A quantum dot of six unit cubes in two layers

Layer 1:
· A ·
B C D
E · ·

Layer 2:
· · ·
F · ·
· · ·

Layers are stacked along z, with x to the right and y up the page. Bound the lowest eigenvalue λ of the continuum −∇² in the union of A to F, with ψ = 0 on its surface. Then bound the probabilities of some well-occupied cubes.

Bounds, including those on probabilities, are rounded outwards (lower ones down, upper ones up). Gaps and the probabilities' ranges come from the printed bounds.

Enlarging the dot lowers λ, so the enclosing 3×3×2 box gives λ ≥ π²(1/9 + 1/9 + 1/4) ≥ 4.660. The ball of the same volume 6, with a radius just under 1.1273, lies lower too (Faber–Krahn), so λ ≥ π²/1.1273² ≥ 7.766. Along a wall-to-wall chord of length ℓ, the kinetic energy is at least π²/ℓ² per unit probability. Summed over the axis-parallel chords through a point, 1/ℓ² is 1/9 + 1/4 + 1/4 = 11/18 in B; 1/9 + 1/4 + 1 = 49/36 in C; 1/9 + 1 + 1 = 19/9 in D; 1/4 + 1 + 1 = 9/4 in A, E and F. So λ ≥ 11π²/18 ≥ 6.031.

A plane section, which costs at least its own lowest level (certified separately), can replace two of the chords. Each cube then pays for its section and for the chord normal to it.

normal | sections and their lower bounds | a cheapest cube | λ ≥
x | BEF 9.58; AC 12.33; D 19.73 | B: 9.58 + π²/9 | 10.67
y | BCDF 9.35; A, E 19.73 | B: 9.35 + π²/4 | 11.81
z | ABCDE 7.68; F 19.73 | B: 7.68 + π²/4 | 10.14

The inscribed 3×1×1 box BCD gives λ ≤ 19π²/9 ≤ 20.84. A better trial state mixes the normalized ground states of four boxes, each extended by zero: u₁ on BCD (3×1×1, level 20.84), u₂ on AC (1×2×1, level 22.21), u₃ on BE (1×2×1, level 22.21) and u₄ on BF (1×1×2, level 22.21). Where they overlap, (∫uᵢuⱼ, ∫∇uᵢ·∇uⱼ) is (0.429, 5.78) for u₁u₂; (0.214, 2.89) for u₁u₃ and u₁u₄; (0.360, 5.34) for u₃u₄. These are rounded to the safe side, and ψ = 10u₁ + 6u₂ + 5u₃ + 5u₄ has ∫ψ² ≥ 298.28 and ∫|∇ψ|² ≤ 5532.66, so λ ≤ 18.55.

Hersch's method gives each shared face its own number p, and adds p∫ψ² over that face to the energy on one side and −p∫ψ² on the other, which changes nothing in total. Each cube then separates into intervals with these Robin coefficients at their ends (∞ at walls), and λ is at least the lowest cube's level. The table gives each interval's two coefficients and its ground state, with rounded constants and coordinates measured within the cube, and adds up the exact levels, each rounded down.

cube | x ends: ground state | y | z | level ≥
A | (∞, ∞): sin(πx) | (−2.2, ∞): sinh(2.14(1−y)) | (∞, ∞): sin(πz) | 9.86 − 4.58 + 9.86 = 15.14
B | (∞, 0.9): sin(1.99x) | (2.2, ∞): sin(2.33(1−y)) | (∞, 2.2): sin(2.33z) | 3.97 + 5.41 + 5.41 = 14.79
C | (−0.9, 2.2): sinh(0.692(1−x) + 0.33) | (∞, 2.2): sin(2.33y) | (∞, ∞): sin(πz) | −0.48 + 5.41 + 9.86 = 14.79
D | (−2.2, ∞): sinh(2.14(1−x)) | (∞, ∞): sin(πy) | (∞, ∞): sin(πz) | −4.58 + 9.86 + 9.86 = 15.14
E | (∞, ∞): sin(πx) | (∞, −2.2): sinh(2.14y) | (∞, ∞): sin(πz) | 9.86 − 4.58 + 9.86 = 15.14
F | (∞, ∞): sin(πx) | (∞, ∞): sin(πy) | (−2.2, ∞): sinh(2.14(1−z)) | 9.86 + 9.86 − 4.58 = 15.14

Hence λ ≥ 14.79, set by B and C, which beats the planes' 11.81. Subdividing tightens this. Each row below uses the optimal p on its grid for the lower bound, and Rayleigh–Ritz with piecewise triquadratic functions for the upper one. Graded parts grow as 1:3:5 from both ends.

parts per side | numbers p | functions | lower | upper | gap/upper | time
1 | 5 | 11 | 14.89 | 17.00 | 12% | 10 ms
2 equal | 92 | 207 | 15.43 | 16.71 | 7.7% | 30 ms
4 equal | 944 | 2303 | 15.94 | 16.54 | 3.6% | 0.2 s
4 graded | 944 | 2303 | 16.09 | 16.51 | 2.5% | 0.2 s
6 graded | 3420 | 8591 | 16.27 | 16.48 | 1.3% | 0.7 s

Add a potential ±v where the ground state has probability P. As a trial state it gives λ(±v) ≤ λ ± vP, so with λ ≤ 16.48, Hersch's lower bounds on λ(+v) and λ(−v) confine P.

place | v | λ(+v) ≥ | λ(−v) ≥ | proved range of P | best trial state
B | 5 | 17.69 | 12.96 | 24.2% to 70.4% | 50.4%
C | 5 | 16.98 | 13.67 | 10.0% to 56.2% | 30.2%
F | 5 | 16.35 | 15.49 | at most 19.8% | 6.9%